Which solvable potential comes closest to a hollow Gaussian well?

In the continuum in three dimensions, H = −∇² + V(r) (ħ = 1, mass ½), with V(r) = −200r²e^(−r²). With n radial nodes, bound the levels (n = 0, ℓ = 0), (n = 1, ℓ = 0), (n = 0, ℓ = 2) and (n = 2, ℓ = 0) by pointwise comparison with solvable potentials. Errors, in brackets, are relative to the binding energy.

Bounds are rounded outwards (lower ones down, upper ones up). Errors and the gap come from the printed numbers.

Let U be V plus the centrifugal term. If U − W ≥ c everywhere, min–max puts each level above c plus W's level, and U − W ≤ c puts it below. Each c is proved in interval arithmetic, for rounded parameters. Only some of the forms tried are listed. On each side the last is the best, leaving aside any that barely improves on a simpler one. Errors are measured from the middle of the node count's interval.

For n = 0, ℓ = 0, U = −200r²e^(−r²), and a validated node count gives −62.10 < E < −62.09.
- The Coulomb form, W = s(s − 1)/r² − b/r, has the level −b²/(2n + 2s)². With s = 1 and b = 1.99: W = −1.99/r and U − W ≥ −71.6, tightest at r ≈ 1.0. Adding −(1.99/2)² ≈ −0.99 gives E ≥ −72.6 (17%).
- The Morse form, W = α²b²(e^(−2α(r − s)) − 2e^(−α(r − s))), has the level −α²(b − n − ½)² if b > n + ½, on the whole line, which only lowers it. With α = 0.74, s = 0.937 and b = 11.6: W = 73.685056[e^(−1.48(r − 0.937)) − 2e^(−0.74(r − 0.937))] and U − W ≥ −0.1, tightest at r ≈ 0, 1.0 and ∞. Adding −(0.74·11.1)² ≈ −67.47 gives E ≥ −67.6 (8.9%).
- From below, the search found no gain from moving s away from 1 in the Coulomb form.
- Kratzer, with s = 15.6 and b = 463: W = 227.76/r² − 463/r and U − W ≤ 161.82, tightest at r ≈ 0.96 and 1.8. Adding −(463/31.2)² ≈ −220.218 gives E ≤ −58.3 (6.1%).
- The pseudoharmonic form, W = s(s − 1)/r² + b²r², has the level b(4n + 2s + 1). With s = 6.39 and b = 6.03: W = 34.4421/r² + 36.3609r² and U − W ≤ −144.02, tightest at r ≈ 0.89 and 1.4. Adding 6.03·13.78 ≈ 83.09 gives E ≤ −60.9 (1.9%).
- The trigonometric Rosen–Morse form, W = s(s − 1)α²/sin²(αr) − bα cot(αr), has the level −b²/(2n + 2s)² + α²(n + s)² inside a wall at π/α. With α = 1.3, s = 6.67 and b = 28.5: W = 63.913941/sin²(1.3r) − 37.05 cot(1.3r) and U − W ≤ −131.58, tightest at r ≈ 0.83 and 1.3. Adding 8.671² − (28.5/13.34)² ≈ 70.62 gives E ≤ −60.9 (1.9%).
The gap is 11%. This is how far the two best curves lie from U:
r | 0.58 | 0.8 | 1 | 1.2 | 1.5
probability inside r | 2% | 15% | 46% | 80% | 98%
Morse, below | 19.0 | 5.5 | 0.1 | 3.2 | 17.8
trigonometric Rosen–Morse, above | 13.4 | 0.1 | 0.6 | 0.2 | 4.7

For n = 1, ℓ = 0, U = −200r²e^(−r²), and a validated node count gives −40.67 < E < −40.66.
- Morse, with α = 0.86, s = 0.807 and b = 10.1: W = 75.446596[e^(−1.72(r − 0.807)) − 2e^(−0.86(r − 0.807))] and U − W ≥ −0.53, tightest at r ≈ 0, 1.1 and ∞. Adding −(0.86·8.6)² ≈ −54.70 gives E ≥ −55.3 (36%).
- Kratzer, with s = 14.7 and b = 420: W = 201.39/r² − 420/r and U − W ≤ 145.99, tightest at r ≈ 0.91 and 1.8. Adding −(420/31.4)² ≈ −178.91 gives E ≤ −32.9 (19%).
- Trigonometric Rosen–Morse, with α = 1.2, s = 6.35 and b = 36.3: W = 48.9204/sin²(1.2r) − 43.56 cot(1.2r) and U − W ≤ −109.11, tightest at r ≈ 0.72 and 1.5. Adding 8.82² − (36.3/14.7)² ≈ 71.69 gives E ≤ −37.4 (8.0%).
- Pseudoharmonic, with s = 5.66 and b = 5.54: W = 26.3756/r² + 30.6916r² and U − W ≤ −128.17, tightest at r ≈ 0.77 and 1.5. Adding 5.54·16.32 ≈ 90.41 gives E ≤ −37.7 (7.3%).

For n = 0, ℓ = 2, U = −200r²e^(−r²) + 6/r², and a validated node count gives −55.825 < E < −55.824.
- Coulomb, with s = 3 and b = 17: W = 6/r² − 17/r and U − W ≥ −57.03, tightest at r ≈ 1.1. Adding −(17/6)² ≈ −8.03 gives E ≥ −65.1 (17%).
- Morse, with α = 1.2, s = 1 and b = 6.87: W = 67.963536[e^(−2.4(r − 1)) − 2e^(−1.2(r − 1))] and U − W ≥ −0.13, tightest at r ≈ 0.32, 1.1 and ∞. Adding −(1.2·6.37)² ≈ −58.43 gives E ≥ −58.6 (5.0%).
- Kratzer, with s = 16.6 and b = 503: W = 258.96/r² − 503/r and U − W ≤ 176.49, tightest at r ≈ 1.0 and 1.7. Adding −(503/33.2)² ≈ −229.54 gives E ≤ −53.0 (5.1%).
- Trigonometric Rosen–Morse, with α = 1.2, s = 7.86 and b = 44.6: W = 77.644224/sin²(1.2r) − 53.52 cot(1.2r) and U − W ≤ −135.863, tightest at r ≈ 0.88 and 1.3. Adding 9.432² − (44.6/15.72)² ≈ 80.9132 gives E ≤ −54.94 (1.6%).
- Pseudoharmonic, with s = 6.99 and b = 6.11: W = 41.8701/r² + 37.3321r² and U − W ≤ −146.586, tightest at r ≈ 0.91 and 1.4. Adding 6.11·14.98 ≈ 91.528 gives E ≤ −55.05 (1.4%).

For n = 2, ℓ = 0, U = −200r²e^(−r²), and a validated node count gives −22.35 < E < −22.34.
- Morse, with α = 0.96, s = 0.722 and b = 9.29: W = 79.53785856[e^(−1.92(r − 0.722)) − 2e^(−0.96(r − 0.722))] and U − W ≥ −0.05, tightest at r ≈ 0, 1.1 and ∞. Adding −(0.96·6.79)² ≈ −42.49 gives E ≥ −42.6 (91%).
- Kratzer, with s = 12.8 and b = 335: W = 151.04/r² − 335/r and U − W ≤ 115.29, tightest at r ≈ 0.81 and 2.0. Adding −(335/29.6)² ≈ −128.087 gives E ≤ −12.7 (43%).
- Trigonometric Rosen–Morse, with α = 1, s = 6.51 and b = 58.6: W = 35.8701/sin²(r) − 58.6 cot(r) and U − W ≤ −76.19, tightest at r ≈ 0.65 and 1.7. Adding 8.51² − (58.6/17.02)² ≈ 60.57 gives E ≤ −15.6 (30%).
- Pseudoharmonic, with s = 4.8 and b = 4.94: W = 18.24/r² + 24.4036r² and U − W ≤ −108.85, tightest at r ≈ 0.66 and 1.7. Adding 4.94·18.6 ≈ 91.88 gives E ≤ −16.9 (24%).

By these comparisons, the step from (n = 0, ℓ = 2) up to (n = 1, ℓ = 0) is between −1 and 21, which leaves their order open.